Sturmian bounds for He₃H₂⁷⁺ as a piece of the simple cubic lattice

Nuclei 1–5, of charges 2, 1, 2, 2, 1, are fixed at (0,0,1), (0,1,1), (1,1,1), (2,1,0) and (2,1,1), in units of 2.5. An electron in ℝ³, at distances r₁, …, r₅ from them, has H = −½Δ − 2/r₁ − 1/r₂ − 2/r₃ − 2/r₄ − 1/r₅ in atomic units. We enclose its ground energy E.

Bounds are rounded outwards (lower ones down, upper ones up), and the ratios Mv/v up for E's lower bound and down for its upper one. Gaps and percentages of −E come from the printed bounds.

The point group C₂ makes the sites within {1,4} and {2,5} equivalent. The table gives the distances Rᵢⱼ, the potential of the other charges Zⱼ, and ⟨H⟩ (rounded up) in each nucleus's own 1s orbital. Distances, overlaps and matrices are shown rounded, but used unrounded.
site | to 1 | to 2 | to 3 | to 4 | to 5 | Σ Zⱼ/Rᵢⱼ | 1s energy
1 | 0 | 2.5 | 3.54 | 6.12 | 5.59 | 1.47 | −3.47
2 | 2.5 | 0 | 2.5 | 5.59 | 5 | 2.16 | −2.61
3 | 3.54 | 2.5 | 0 | 3.54 | 2.5 | 1.93 | −3.93
Site 3 gives E ≤ −3.93, and merging all 8 units of charge gives E ≥ −32.

In the inner product of −½Δ + k²/2, k/rᵢ = Σₙ Pᵢₙ/n, where Pᵢₙ projects on the n² Sturmians of shell n about site i (hydrogen orbitals, all with exponent k). So H ≥ −k²/2 exactly when K = Σ ZᵢPᵢₙ/n is at most k (Birman–Schwinger). Past shell N, replacing 1/n by 1/(N+1) raises K and gives a lower bound on E, while replacing it by 0 gives an upper bound. As Σₙ Pᵢₙ = 1, either leaves a finite matrix.

For N = 1, K ≤ 4 + ½Σ ZᵢPᵢ₁, and that sum's nonzero eigenvalues are those of Mᵢⱼ = S(Rᵢⱼ)Zⱼ, with the overlap S(R) = (1+kR)e^(−kR). For a positive v, the top one lies between the least and greatest (Mv)ᵢ/vᵢ (Collatz–Wielandt). At k = 5.1, S(2.5) = 4.0×10⁻⁵ and the rest are under 0.0005. With v = 1 the greatest ratio is 2.001. So K ≤ 4 + 2.001/2 ≤ 5.1, and E ≥ −13.005.
For the upper bound, K ≥ Σ ZᵢPᵢ₁. At k = 2, S(2.5) = 0.040, S(3.54) = 0.0069 and the rest are under 0.0005. Here are M, with its columns summed over equivalent sites, and a v:
M | 1,4 | 2,5 | 3 | v | Mv/v
1 | 2.000 | 0.041 | 0.014 | 1 | 2.013
2 | 0.081 | 1.000 | 0.081 | 0 | –
3 | 0.027 | 0.081 | 2 | 1 | 2.027
So K reaches 2.013 ≥ 2, and E ≤ −2.

More shells, with k tuned, give these bounds in interval arithmetic. Only functions invariant under C₂ are needed, as the ground state is positive.
N | functions | tail 8/(N+1) | lower | upper | gap/(−E) | time
1 | 3 | 4 | −12.6 | −2.0 | 274% | 40 ms
2 | 13 | 8/3 | −8.01 | −2.15 | 151% | 40 ms
3 | 36 | 2 | −6.13 | −2.44 | 95% | 30 ms
4 | 76 | 8/5 | −5.15 | −2.81 | 60% | 50 ms
6 | 229 | 8/7 | −4.33 | −3.46 | 22% | 0.2 s
8 | 512 | 8/9 | −4.10 | −3.74 | 9.3% | 0.5 s
12 | 1628 | 8/13 | −3.99 | −3.87 | 3.1% | 5.3 s
From N = 8 to 12 the gap falls like N^−2.7. At N = 12 the printed upper bound still doesn't beat site 3's single orbital, −3.93. An uncertified Ritz calculation in 278 Gaussians gives −3.94.

A cut only misprices the weight beyond it. Here, uncertified, are the N = 12 trial state's weights ⟨Pᵢₙ⟩ in percent, the Gaussians' ⟨1/rᵢ⟩ = −∂E/∂Zᵢ, and the same derivative of the N = 2 lower bound.
site | n=1 | 2 | 3 | 4 | 5 | 6 | 7 | 8 | n>8 | ⟨1/rᵢ⟩ | at N=2
1 | 0.1 | 0.2 | 0.7 | 3.7 | 12.4 | 22.8 | 21.4 | 10.9 | 27.8 | 0.287 | 1.94
2 | 0.2 | 1.6 | 8.0 | 22.2 | 28.7 | 16.0 | 6.8 | 4.0 | 12.5 | 0.403 | 1.33
3 | 84.4 | 14.0 | 1.2 | 0.1 | 0.1 | 0.1 | <0.1 | <0.1 | 0.1 | 1.98 | 2.78
So ⟨−½Δ⟩ ≈ −3.939 + 4×0.287 + 2×0.403 + 2×1.98 ≈ 2.0. Cutting only some sites from 8 shells to 2 drops the lower bound from −4.098 to −6.504 for {1,4} (62% of −E), −4.982 for {2,5} (23%) and −4.959 for {3} (22%).

Changing the charge of {2,5}, at N = 8:
charge | E
0.25 | [−3.48, −3.16]
0.5 | [−3.69, −3.35]
0.75 | [−3.89, −3.54]
1 | [−4.10, −3.74]
1.25 | [−4.31, −3.93]
1.5 | [−4.52, −4.13]
E is concave in it, with slope −2⟨1/r₂⟩. So the chords from 1 to 0.25 and 1.5 prove 0.17 ≤ ⟨1/r₂⟩ ≤ 0.780.